Closed-walk bounds for the Γ-matrix Kitaev model on a bond-depleted diamond lattice, K = (3, 3, 1)

Spins 3/2, each with five anticommuting Hermitian matrices Γ that square to 1, sit on an infinite diamond lattice with 3/16 of its bonds removed. Its 3D cell has eight sites (A1, A2, B1 to B6), and B3(0,−1,−1) is B3 shifted by (0,−1,−1) cells. Each cell's 13 bonds form three symmetry classes:
class 1, K₁ = 3: A1–B2, A1–B3, A1–B6, A2–B1, A2–B4, A2–B5 (making three-arm stars)
class 2, K₂ = 3: B1–B2, B1–B3(0,−1,−1), B2–B5(1,0,1), B3–B4(1,0,1), B4–B6, B5–B6(0,−1,−1) (making hexagons)
class 3, K₃ = 1: A1–A2(0,0,1) (making dimers)
A site uses a different Γ for each of its bonds in H = Σ K ΓᵢΓⱼ. Bound the ground-state energy per site, e, without assuming a flux sector.

Bounds are rounded outwards (lower ones down, upper ones up), and any percentage after “over” down. Gaps come from the printed bounds.

Kitaev's mapping turns H into free Majorana fermions with conserved bond signs uᵢⱼ = −uⱼᵢ = ±1. For the best signs, e = −⟨|ε|⟩/2, averaged over the eigenvalues ε of Mᵢⱼ = iKuᵢⱼ. Row sums show |ε| ≤ 10. The moments μₙ = ⟨εⁿ⟩ count closed walks, and odd loops cancel against their reverses. Let w₁, w₂, w₃, w₄, w₅ be the mean product of iu around these loops, from −1 (π flux) to 1:
w₁: A1–B2–B1–A2–B4–B6, three hexagons a cell
w₂: B1–B2–B5(1,0,1)–B6(1,−1,0)–B4(1,−1,0)–B3(0,−1,−1), one hexagon a cell
w₃: A1–B2–B5(1,0,1)–B6(1,−1,0)–B4(1,−1,0)–B3(0,−1,−1)–B1–A2–B4–B6, six decagons a cell
w₄: A1–B3–B4(1,0,1)–A2(1,0,1)–B5(1,0,1)–B2–B1–A2–B4–B6, six decagons a cell
w₅: A1–B3–B1(0,1,1)–B2(0,1,1)–A1(0,1,1)–A2(0,1,2)–B5(0,1,2)–B6(0,0,1)–B4(0,0,1)–A2(0,0,1), three decagons a cell
With ΣK² = 28 at A1 and 27 at B1,
  μ₂ = 109/4
  μ₄ = 4969/4
  μ₆ = 65833 + (6561/2)w₁ + (2187/2)w₂
  μ₈ = 15039001/4 + 481140w₁ + 157464w₂
  μ₁₀ = 898841719/4 + (99235125/2)w₁ + 16041645w₂ + 885735w₃ + 885735w₄ + (98415/2)w₅

Cauchy–Schwarz gives e ≥ −√μ₂/2 ≥ −2.6101. An even polynomial that touches t = |ε| from above at 4 and 8 uses more:
  180224 + 19200t² − 192t⁴ + t⁶ − 110592t = (t − 4)²(t − 8)²(176 + 24t + t²) ≥ 0.
Averaging gives 110592⟨|ε|⟩ ≤ 530745 + (6561/2)w₁ + (2187/2)w₂, which is at most 535119, at w₁ = 1 and w₂ = 1. So e ≥ −178373/73728 > −2.4194.

For a trial sector, take u = 1 along each bond as listed, but −1 on B1–B3(0,−1,−1) and B5–B6(0,−1,−1), repeated in every cell. Then w₁ = 1, w₂ = 1, w₃ = 1, w₄ = 1 and w₅ = 1, and this sector has μ₄ = 4969/4 and μ₆ = 70207. Hölder's inequality gives e ≤ −√(μ₂³/μ₄)/2 ≤ −2.0179, and polynomials under |ε| of degree 8, 12, 16 and 32 give −2.2552, −2.3214, −2.3452 and −2.3652. An uncertified band sum is −2.3696.

Any even polynomial above |ε| on [0, 10] bounds e from below once every loop is given its worst flux. A linear program picks one of each degree, and Sturm's theorem checks it. The last two columns describe the uncertified optimum, and like the gap they use the loop relations.
degree | loop types | e ≥ | with loop relations | relative gap to −2.3652 | touches at t | w₁, w₂, w₃, w₄
2 | 0 | −2.6101 | −2.6101 | 10% | 5.2 | –
4 | 0 | −2.4940 | −2.4940 | 5.4% | 4.5, 10.0 | –
6 | 2 | −2.4146 | −2.4146 | 2.1% | 3.5, 7.8 | 1, 1
8 | 2 | −2.4012 | −2.4012 | 1.5% | 3.2, 7.3, 10.0 | 1, 1
10 | 5 | −2.3864 | −2.3864 | 0.90% | 2.8, 6.0, 8.4 | 1, 1, 1, 1
12 | 10 | −2.3842 | −2.3828 | 0.74% | 2.6, 5.6, 8.2, 10.0 | 1, 1, 1, 1
14 | 32 | −2.3821 | −2.3779 | 0.54% | 2.3, 4.8, 7.3, 8.7 | 1, 1, 1, 1
16 | 67 | −2.3821 | −2.3765 | 0.48% | 2.2, 4.5, 7.0, 8.6, 10.0 | 1, 1, 1, 1
18 | 231 | −2.3821 | −2.3743 | 0.38% | 2.0, 4.0, 6.2, 7.9, 8.9 | 1, 1, 1, 1
The 9198 loop relations at degree 18 are among the linear inequalities that follow when two loops' signs fix that of a third.

The best lower bound is the table's entry for degree 18 with loop relations, from a separate polynomial that isn't printed. So −2.3743 ≤ e ≤ −2.3652. At degree 18 with the loop relations, w₁ ≤ 0.77 would force e ≥ −2.3647, so over 88% of those hexagons have zero flux; and w₂ ≤ 0.5 would force e ≥ −2.3650, so over 75% of those hexagons have zero flux; and w₃ ≤ 0.5 would force e ≥ −2.3650, so over 75% of those decagons have zero flux. Only w₁, w₂ and w₃ were tested in this way.